Bounds on ground-state correlations in the spinless t–V model on the sawtooth chain at n = 1/3

Spinless fermions move on an infinite one-dimensional lattice with sites A and B in each cell. Each cell's bonds, with the far end's cell offset in brackets, are of two types:
  α (base): A–A(1)
  β (teeth): A–B, B–A(1)
Coordination numbers are 4 for A, and 2 for B.

  H = Σ_bonds [−t T_ij + V n_i n_j],

with T_ij = c†_i c_j + h.c. and n_i = c†_i c_i. Here t = 1 and V = 1. There are n = 1/3 fermions per site, or 2/3 per cell, and e is the ground-state energy per site. What can be proved about ⟨n(A0) n(B0)⟩ and ⟨n(B0)⟩ and about other local means, in any ground state averaged over the translations and point symmetries of H? Sites are named by position, so B1 is site B of cell 1.

Bounds and proved ranges are rounded outwards (lower ends down, upper ends up). Percentages and ratios come from the printed numbers.

The state's expectation values (moments) have the given density, and obey four more kinds of constraint. Minimizing and maximizing a mean over all symmetric moments that do so is a semidefinite program, whose dual certifies the range.

Positivity: ⟨O†O⟩ ≥ 0 for every O on one bond, and for all linear combinations of the following. Operators are taken from windows: those of radius 0 to 5, counted in bonds, around the site A0 hold 1, 5, 9, 13, 17 and 21 sites. The largest supplies c_i. That of radius 3 supplies n_i; c†_i c_j; c_i c_j; ñ_i c_j; ñ_i c_l. Here a pair i, j is a bond; l is two bonds from i; ñ_i = n_i − ½. Adjoints are included. Positivity is also imposed for all O on the sites A0 B0 A1 B1 A2. These involve 747 moments and give e ≥ −0.64293.

Energy: a ground state lies below every trial state. Uncorrelated sites, filled at random, have energy 1/6. A Hartree–Fock state with about equal densities on equivalent sites gives e ≤ −0.63410. Matrix-product states of bond dimension 16, 40 and 100 give e ≤ −0.63901, −0.63913 and −0.63914. So the moments' energy is held below −0.63914.

Stationarity: ⟨[H, O]⟩ = 0 for every number-conserving O. A search among O of low degree gave 19 independent equations with no new moments, raising the bound to −0.64278. An example follows.
O = c†_i c_j − h.c., with i = B1, j = A1, gives after merging equivalent terms
  −2⟨n(A1)⟩ + 2⟨n(B1)⟩ + ⟨T(A1,B1)⟩ − ⟨T(A1,A2)⟩ + ⟨T(A0,B1)⟩ + ⟨T(B0,B1)⟩ − ⟨n(A0) T(A1,B1)⟩ − ⟨n(B0) T(A1,B1)⟩ = 0.
From the best trial state's unrounded means these terms are about −0.69, 0.64, 0.53, −0.37, 0.004, 0.18, −0.18 and −0.11, which cancel to two decimals. Without stationarity, the moments found at the lowest and highest ⟨n(A0) n(B0)⟩ make it 0.03 and −0.03.

Stability: the state is a ground state of H − μN for some chemical potential μ, so ⟨O†[H − μN, O]⟩ ≥ 0. This is imposed for linear combinations of one-site operators from the window of radius 3. Since μ is unknown, they have to conserve N. For Hermitian O it is the sum rule ⟨[O, [H, O]]⟩ ≥ 0:
  O = n(A0) gives 2⟨T(A0,B0)⟩ + 2⟨T(A0,A1)⟩ ≥ 0.

The table has the proved ranges as constraints are added, and then as some are weakened again.
constraints | ⟨n(A0) n(B0)⟩ | ⟨n(B0)⟩ | seconds
single bonds and energy | 0.0000 to 0.1359 | 0.0541 to 0.5441 | <0.1
positivity and energy | 0.0233 to 0.0409 | 0.2835 to 0.3556 | 4
+ stationarity | 0.0294 to 0.0366 | 0.3156 to 0.3246 | 3
+ stability | 0.0294 to 0.0366 | 0.3156 to 0.3246 | 4
all four, with the mean-field ceiling −0.63410 | 0.0282 to 0.0390 | 0.3127 to 0.3288 | 4
no energy ceiling | 0.0000 to 0.3334 | 0.1445 to 0.5604 | 3
no energy ceiling and no stability | 0.0000 to 0.3334 | 0.1335 to 0.5606 | 3
For ⟨n(A0) n(B0)⟩, stationarity narrows the range by 59%. With no ceiling it is 46 times as wide. For ⟨n(B0)⟩, stationarity narrows the range by 88%. With no ceiling it is 46 times as wide.

With all constraints, the proved ranges are these, beside uncertified values.
mean | bonds apart | proved range | best trial state | mean field
⟨n(B0)⟩ | 0 | 0.3156 to 0.3246 | 0.3225 | 0.3232
⟨n(A0)⟩ | 0 | 0.3421 to 0.3511 | 0.3442 | 0.3435
⟨T(A0,A1)⟩ | 1 | 0.358 to 0.375 | 0.368 | 0.370
⟨T(A0,B0)⟩ | 1 | 0.5240 to 0.5328 | 0.5279 | 0.5312
⟨T(A0,B1)⟩ | 2 | −0.007 to 0.013 | 0.004 | 0.004
⟨T(A0,A2)⟩ | 2 | −0.052 to −0.031 | −0.037 | −0.039
⟨T(B0,B1)⟩ | 2 | 0.166 to 0.195 | 0.177 | 0.181
⟨T(A0,A3)⟩ | 3 | −0.046 to −0.011 | −0.035 | −0.036
⟨n(A0) n(B0)⟩ | 1 | 0.0294 to 0.0366 | 0.0339 | 0.0405
⟨n(A0) n(A1)⟩ | 1 | 0.074 to 0.086 | 0.078 | 0.084
⟨n(B0) n(B1)⟩ | 2 | 0.078 to 0.114 | 0.099 | 0.096
⟨n(A0) n(A2)⟩ | 2 | 0.109 to 0.134 | 0.120 | 0.118
⟨n(A0) n(B1)⟩ | 2 | 0.110 to 0.130 | 0.119 | 0.111
⟨n(A0) n(A3)⟩ | 3 | 0.086 to 0.157 | 0.119 | 0.118
⟨n(A0) n(B2)⟩ | 3 | 0.079 to 0.135 | 0.107 | 0.108
⟨n(B0) n(B2)⟩ | 3 | 0.049 to 0.124 | 0.086 | 0.090

The ranges prove, for instance, ⟨n(A0)⟩ > ⟨n(B0)⟩, ⟨T(A0,B0)⟩ > ⟨T(A0,A1)⟩ and ⟨n(A0) n(A1)⟩ > ⟨n(A0) n(B0)⟩. They exclude the mean-field value of ⟨n(A0) n(B0)⟩. The energy itself is known to 0.45% of the 0.80581 gained over the uncorrelated sites: −0.64278 ≤ e ≤ −0.63914.